Four bosons in a row of four wells, in one dimension

Four bosons (ħ = m = 1) move in the continuum on the whole line, in the potential v(x) = −5 exp(−(x + 3)²/0.5625) − 5.5 exp(−(x + 1)²/0.5625) − 5 exp(−(x − 1)²/0.5625) − 5 exp(−(x − 3)²/0.5625). They have the softened dipolar repulsion w(r) = 0.5/(r² + 0.5625)^(3/2). E is the lowest level, and E′ the second level.

Bounds, including those on v, orbital energies and Onsager's cost, are rounded outwards (lower ones down, upper ones up). Gaps come from the printed numbers.

Cutting the line at ±7 with Neumann conditions can only lower E, and v ≥ −0.001 outside. With one, two, three or four particles out there, their repulsion dropped and the rest bounded as below, the energy is at least −10.563 − 0.001 = −10.564, −7.254 − 2 × 0.001 = −7.256, −3.797 − 3 × 0.001 = −3.800 or −4 × 0.001 = −0.004. So a lower bound for |x| < 7 holds on the whole line, up to −10.564.

Inside the cuts, orbitals 1 to 4 have energies of at least −3.797, −3.440, −3.250, −3.115. Dropping w gives E ≥ −4 × 3.797 = −15.188.

Onsager: w is positive definite, so the four particles with countercharges 0.6, 1.1, 0.7 and 0.6 at −3, −1, 1 and 3 have energy ≥ 0, self-terms included. In place of their repulsion, v gains 0.6w(|x + 3|) + 1.1w(|x + 1|) + 0.7w(|x − 1|) + 0.6w(|x − 3|), at a cost of ½(4 + 0.6² + 1.1² + 0.7² + 0.6²)w(0) + 1.85w(2) + 1.08w(4) + 0.36w(6) ≤ 3.909. The new levels inside the cuts give E ≥ −4 × 2.892 − 3.909 = −15.477, worse than dropping w.

A preliminary trial state gives E ≤ −13.7. Bazley's inequality w ≥ P[P(w + c)⁻¹P]⁻¹P − c holds for any projection P and shift c > 0. If P keeps the orbital products with energy under the cutoff −13.7 + 6c, all others stay at or above −13.7, and a finite matrix gives the bound. Projected singly, the pairs in the orbitals (1,1,1,1), even or odd under exchange, would trade means for harmonic means:
pair | number | ⟨w⟩ | 1/⟨1/(w + 0.15)⟩ − 0.15
(1,1) even | 6 | 0.572 | 0.299
First order is about −15.188 + 6 × 0.572 ≈ −11.756. The cutoff −12.8 keeps 31 states and gives −13.821. The best trial state's main configurations in the first eight orbitals have these uncertified weights.
orbitals | energy | in that matrix's lowest state | in the best trial state
(1,1,2,3) | −2 × 3.797 − 3.440 − 3.250 = −14.284 | 0.2464 | 0.2567
(1,1,1,2) | −3 × 3.797 − 3.440 = −14.831 | 0.3002 | 0.2424
(1,1,1,3) | −3 × 3.797 − 3.250 = −14.641 | 0.1359 | 0.1159
(1,2,2,2) | −3.797 − 3 × 3.440 = −14.117 | 0.0560 | 0.0649
(1,1,4,4) | −2 × 3.797 − 2 × 3.115 = −13.824 | 0.0486 | 0.0588
(1,2,2,3) | −3.797 − 2 × 3.440 − 3.250 = −13.927 | 0.0324 | 0.0554
(1,1,1,1) | −4 × 3.797 = −15.188 | 0.0584 | 0.0384
all others | – | 0.1221 | 0.1675

Rayleigh–Ritz with walls at ±7 gives upper bounds, and gaps are relative to w's effect, 1.47.
c | cutoff | Neumann states | lower | upper | gap | time
0.15 | −12.8 | 31 | −13.83 | −13.69 | 9.5% | 50 ms
0.5 | −10.7 | 79 | −13.759 | −13.705 | 3.7% | 60 ms
1 | −7.7 | 293 | −13.727 | −13.712 | 1.0% | 0.12 s
1.5 | −4.7 | 791 | −13.7187 | −13.7137 | 0.34% | 0.40 s
With fewer states, Neumann cuts at ±4 give −13.940 inside and −11.556 outside, and walls there give −13.532. Neumann cuts at ±5 give −13.728 inside and −10.567 outside, and walls there give −13.710. Altogether −13.7187 ≤ E ≤ −13.7137.

The same method encloses the other states.
state | bound without w (inside the cuts) | main orbitals and weight | lower | upper | minus E
second level | −14.831 | (1,1,2,2), 46% | −13.393 | −13.382 | [0.3207, 0.3367]
third level | −14.641 | (1,1,2,2), 19% | −13.2503 | −13.2410 | [0.4634, 0.4777]

Other repulsions give:
w | E | E′ − E
0.05/(r² + 0.5625)^(3/2) | [−14.87359, −14.87296] | [0.25834, 0.25945]
0.125/(r² + 0.5625)^(3/2) | [−14.5255, −14.5233] | [0.2019, 0.2062]
0.25/(r² + 0.5625)^(3/2) | [−14.1534, −14.1494] | [0.1964, 0.2124]
0.75/(r² + 0.5625)^(3/2) | [−13.460, −13.447] | [0.516, 0.571]